The ground-state spin of Fe₁₁ as an 11-site fragment of the face-centred cubic lattice

All 11 sites are Fe³⁺ (s = 5/2). H = Σ J Sᵢ·Sⱼ over 18 bonds (model values, cm⁻¹):
J = 50 on 1–2, 1–3, 4–7, 4–8, 4–9, 5–6, 5–10, 7–8, 7–11, 9–11
J = 20 on 2–3, 2–4, 3–4, 6–7, 6–10, 7–10, 8–9, 8–11
Without diagonalizing, which total spin from 1/2 to 55/2 has the least energy E(S)? M is the total Sᶻ.

Bounds are rounded outwards (lower ones down, upper ones up). Differences and the percentage come from the printed bounds.

Lieb–Mattis fails on the loop 1–2–3–1, with its 3 antiferromagnetic bonds. A best collinear state turns 2, 3, 5, 7, 9 down and frustrates 2–3, 4–8, 6–10, 8–11, for an energy −4125 + 2×687.5 = −2750 and |M| = 5/2.

S(A) sums the spins on the sites A, and a ⊗ b → c gives the sizes of two spins and of their sum. In a coupled state Sᵢ acts as gᵢS(A) (projection theorem), with g = 1 at first. Joining A to B adds the energy K times the product S(A)·S(B), where K = Σ J gᵢgⱼ over the bonds between them:
  Align S(2,3) to 5: g = 1/2, inner bonds 20×6.25 = 125.
  Align S(4,11) to 5: g = 1/2.
  Align S(6,10) to 5: g = 1/2, inner bonds 20×6.25 = 125.
  Align S(7,9) to 5: g = 1/2.
  S₁ with S(2,3), 5/2 ⊗ 5 → 5/2: product (8.75 − 8.75 − 30)/2 = −15, K = 2×50×(1/2) = 50, energy −750; g scales by (8.75 − 15)/8.75 = −5/7 and 12/7.
  S(1,2,3) with S(7,9), 5/2 ⊗ 5 → 15/2: product (63.75 − 8.75 − 30)/2 = 12.5, K = 0, energy 0; g scales by (8.75 + 12.5)/63.75 = 1/3 and 2/3.
  S₅ with S(6,10), 5/2 ⊗ 5 → 5/2: product (8.75 − 8.75 − 30)/2 = −15, K = 2×50×(1/2) = 50, energy −750; g scales by (8.75 − 15)/8.75 = −5/7 and 12/7.
  S(4,11) with S(5,6,10), 5 ⊗ 5/2 → 15/2: product (63.75 − 30 − 8.75)/2 = 12.5, K = 0, energy 0; g scales by (30 + 12.5)/63.75 = 2/3 and 1/3.
  S(1,2,3,7,9) with S(4,5,6,10,11), 15/2 ⊗ 15/2 → 2: product (6 − 63.75 − 63.75)/2 = −60.75, K = 4×20×(2/7)×(1/3) + 4×50×(1/3)×(1/3) = 1880/63, energy −12690/7; g scales by 1/2 and 1/2.
  S(1…7,9,10,11) with S₈, 2 ⊗ 5/2 → 1/2: product (0.75 − 6 − 8.75)/2 = −7, K = 2×50×(1/6) + 2×20×(1/6) = 70/3, energy −490/3.
So min E ≤ 2×125 − 2×750 − 12690/7 − 490/3 = −67750/21, with S = 1/2. A matrix-product state certifies E(5/2) ≤ −3305.1. Any sector with a lower bound above that is out.

Split H − 168M into solvable pieces, whose minima add up to a lower bound. M′ is a piece's own M:
  15 S₄·S₉ − 15M′ is least at 5/2 ⊗ 5/2 → 0: 15×(−8.75) − 15×0 = −131.25; likewise S₇·S₁₁
  42 S₉·S₁₁ − 84M′ is least at 5/2 ⊗ 5/2 → 1: 42×(−7.75) − 84×1 = −409.5
  17 S₁·S(2,3) − 59M′ is least at 5/2 ⊗ 5 → 5/2: 17×(−15) − 59×(5/2) = −402.5; likewise S₅·S(6,10)
  S₄·S(2,3,9) is least at 5/2 ⊗ 15/2 → 5: −21.25; likewise S₇·S(6,10,11)
  6 S₄·S(2,3,7,9) is least at 5/2 ⊗ 10 → 15/2: 6×(−27.5) = −165; likewise S₇·S(4,6,10,11)
  10 S(1,2,3)² − 70M′ is least at spin 5/2: 10×8.75 − 70×(5/2) = −87.5; likewise S(5,6,10)²
  15 S(4,7,8)² − 45M′ is least at spin 1/2: 15×0.75 − 45×(1/2) = −11.25
  10 S(4,8,9)² − 61M′ is least at spin 5/2: 10×8.75 − 61×(5/2) = −65; likewise S(7,8,11)²
  13 S(1,4)·S(2,3) − 39M′ is least at 5 ⊗ 5 → 2: 13×(−27) − 39×2 = −429; likewise S(5,7)·S(6,10)
  8 S(4,11)·S(7,9) − 8M′ is least at 5 ⊗ 5 → 0: 8×(−30) − 8×0 = −240
Bonds in several pieces get their full J: 20 + 17 + 13 = 50 on 1–2; 13 + 6 + 1 = 20 on 2–4; 30 + 8 + 2×6 = 50 on 4–7; 30 + 20 = 50 on 4–8; 20 + 15 + 8 + 6 + 1 = 50 on 4–9; 42 + 8 = 50 on 9–11 (and bonds equivalent by symmetry). The pieces' fields total 70 + 59 + 39 = 168 on 1, 2, 3, 5, 6, 10; 61 + 45 + 39 + 15 + 8 = 168 on 4, 7; 2×61 + 45 = 167 on 8; 84 + 61 + 15 + 8 = 168 on 9, 11. The field missing on single spins costs at most 1×(5/2) = 2.5. Subtract the squares' s(s+1) terms, 1443.75. The sum is −2×131.25 − 409.5 − 2×402.5 − 2×21.25 − 2×165 − 2×87.5 − 11.25 − 2×65 − 2×429 − 240 − 2.5 − 1443.75 = −4710, so at M = S, E(S) ≥ −4710 + 168S. That reaches −3305.1 at S ≈ 8.36, and excludes S ≥ 17/2.

A moment bound minimizes ⟨H⟩ requiring only ⟨O†O⟩ ≥ 0 for spin polynomials O of a given degree (at degree 3, scalars and vectors on connected sites), and that S² acts as S(S+1) in the moments used. Optimality adds two facts about a sector's lowest state: ⟨[H, Sᵢ·Sⱼ×Sₖ]⟩ = 0, and ⟨[O, [H, O]]⟩ ≥ 0 for O = Σ c Sᵢ·Sⱼ. Certified bounds on E(S) (costs are for S = 5/2), with a dash where one wasn't run:
S | multiplets | degree 1 (21 moments, <0.1 s) ≥ | degree 2 (442, 0.3 s) ≥ | + optimality (442, 0.6 s) ≥ | + degree 3 (1549, 3 s) ≥ | trial ≤
1/2 | 727,650 | −3972.9 | −3299.6 | – | – | −3226.1
3/2 | 1,394,855 | −3990.8 | −3319.7 | −3316.2 | −3305.3 | −3303.1
5/2 | 1,949,156 | −3995.2 | −3327.6 | −3322.0 | −3307.9 | −3305.1
7/2 | 2,352,680 | −3986.1 | −3318.5 | −3313.3 | −3297.7 | −3295.0
9/2 | 2,586,220 | −3961.6 | −3291.9 | – | – | –
11/2 | 2,650,165 | −3918.7 | −3244.4 | – | – | –
13/2 | 2,562,406 | −3854.2 | −3170.4 | – | – | –
15/2 | 2,353,890 | −3765.6 | −3064.6 | – | – | –
The spins not listed are already excluded.

Degree 1 removes none; degree 2 removes S = 1/2 and 9/2 to 15/2; optimality removes none; degree 3 removes S = 7/2. E(5/2) is enclosed to 2.8 cm⁻¹ (0.085% of 3305.1). The bounds don't decide between S = 3/2 and 5/2. The trial energy for S = 3/2 is 2 cm⁻¹ above that for 5/2, and E(3/2) is enclosed to 2.2.

Uncertified mean ⟨Sᶻᵢ⟩ at M = S = 5/2 in the last relaxation (trial state in brackets): −0.64 (−0.63) on {1,5}, 0.75 (0.74) on {2,3,6,10}, −0.64 (−0.63) on {4,7}, 2.12 (2.10) on {8}, −0.02 (−0.02) on {9,11}. Over all sites they add up to M, apart from rounding.